Driven two-photon Jaynes–Cummings model: lowest level of a sector

A doublet (σz = ±1, σ₊ = σ₋† = |↑⟩⟨↓|) couples to an untruncated oscillator a. In units of a's quantum,
H = a†a + 1.5σz + 0.3(a²σ₊ + a†²σ₋) + 1.5(σ₊ + σ₋).
Enclose the lowest energy E among the states that H connects to |1,↓⟩ (one quantum).

Bounds are rounded outwards (lower ones down, upper ones up). Gaps, misses and percentage errors come from the printed numbers.

a²σ₊ annihilates |1,↓⟩, and σ₊ and a†²σ₋ alternately generate |1,↓⟩, |1,↑⟩, |3,↓⟩, |3,↑⟩, |5,↓⟩, …. In this chain d(n) = ⟨n|H|n⟩ and β(n) = ⟨n−1|H|n⟩², counting sites from 0.
|2j+1,↓⟩: d(2j) = (2j+1) − 1.5 = 2j − 0.5, β(2j) = 0.09(2j+1)(2j).
|2j+1,↑⟩: d(2j+1) = (2j+1) + 1.5 = 2j + 2.5, β(2j+1) = 2.25.
Thus d = −0.5, 2.5, 1.5, 4.5, 3.5, 6.5, 5.5, 8.5, … and β = 0, 2.25, 0.54, 2.25, 1.8, 2.25, 3.78, 2.25, ….

For any weight q > 0, a link can lower the energy by at most qψ(n)² + (β/q)ψ(n−1)², by a completed square. So H ≥ diag R, with R(n) = d(n) − q(n) − β(n+1)/q(n+1) and q(0) = 0. The weights q(2j) = 0.3(2j+1) and q(2j+1) = 3 give, for n ≥ 1,
R(2j) = 2j − 0.5 − 0.3(2j+1) − 0.75 = 1.4j − 1.55,
R(2j+1) = 2j + 2.5 − 3 − 0.3(2j+2) = 1.4j − 1.1.
So R = −1.25, −1.1, −0.15, 0.3, 1.25, … and E ≥ R(0) = −1.25.

Now keep sites 0 to 4 exact. For the tail, q(2j) = 0.8(2j+1) and q(2j+1) = 5 give, for n ≥ 1,
R(2j) = 2j − 0.5 − 0.8(2j+1) − 0.45 = 0.4j − 1.75,
R(2j+1) = 2j + 2.5 − 5 − 0.1125(2j+2) = 1.775j − 2.725.
Beyond site 4, R(n) ≥ R(6) = −0.55 ≥ x = −1.16, so there the pivots of H − x, eliminated inwards by p(n) = d(n) − x − β(n+1)/p(n+1), are at least q(n). From q(5) = 5, rounding down:
p(4): 4.66 − 2.25/5 → 4.21
p(3): 5.66 − 1.8/4.21 → 5.232
p(2): 2.66 − 2.25/5.232 → 2.229
p(1): 3.66 − 0.54/2.229 → 3.417
p(0): 0.66 − 2.25/3.417 → 0.001
All are positive, so E ≥ −1.16. The state ψ = (20, −9, 3, −1) has Σψ² = 491 and Σdψ² = −200 + 202.5 + 13.5 + 4.5 = 20.5, and the links subtract 2(180√2.25 + 27√0.54 + 3√2.25) ≥ 588.68, so ⟨H⟩ ≤ (20.5 − 588.68)/491 ≤ −1.157.

The coupling lowers the level by S = d(0) − E ≈ 0.659. Each row is a separate certificate, whose pivots keep more digits than the worked ones.
last site kept | lower (pivots) | upper (chain cut there) | gap/S | time
1 | −1.35 (tail) | −1.12 | 0.35 | 2 ms
2 | −1.1590 | −1.1523 | 0.010 | 2 ms
3 | −1.15865 | −1.15805 | 9.1e-4 | 3 ms
4 | −1.158610 | −1.158551 | 9.0e-5 | 3 ms
6 | −1.15859082 | −1.15859056 | 3.9e-7 | 3 ms
7 | −1.158590704 | −1.158590690 | 2.1e-8 | 3 ms
(tail): set by the least R further out.

The bound −1.25 misses by 14% of S, of which 50% is ⟨R⟩ − R(0) and 50% the dropped squares. Uncertified, ⟨a†a⟩ ≈ 1.04 and ⟨σz⟩ ≈ −0.680.

Second-order perturbation theory about site 0 gives −0.5 − 2.25/3 ≈ −1.250, which is too low by 14% of S. Fourth order adds (2.25/3²)(2.25/3 − 0.54/2) ≈ 0.120, and the sum, −1.130, is too high by 4.3% of S.

With the couplings scaled by λ, new round weights, and the miss and S taken from each row's upper bound:
λ | bound from the least R | E | its miss/S
0.25 | −0.55625 | [−0.54642, −0.54641] | 21%
0.5 | −0.68750 | [−0.68056, −0.68055] | 3.8%
1.5 | −2.450 | [−1.826, −1.825] | 47%
2 | −2.750 | [−2.615, −2.614] | 6.4%
3 | −5.120 | [−4.530, −4.529] | 15%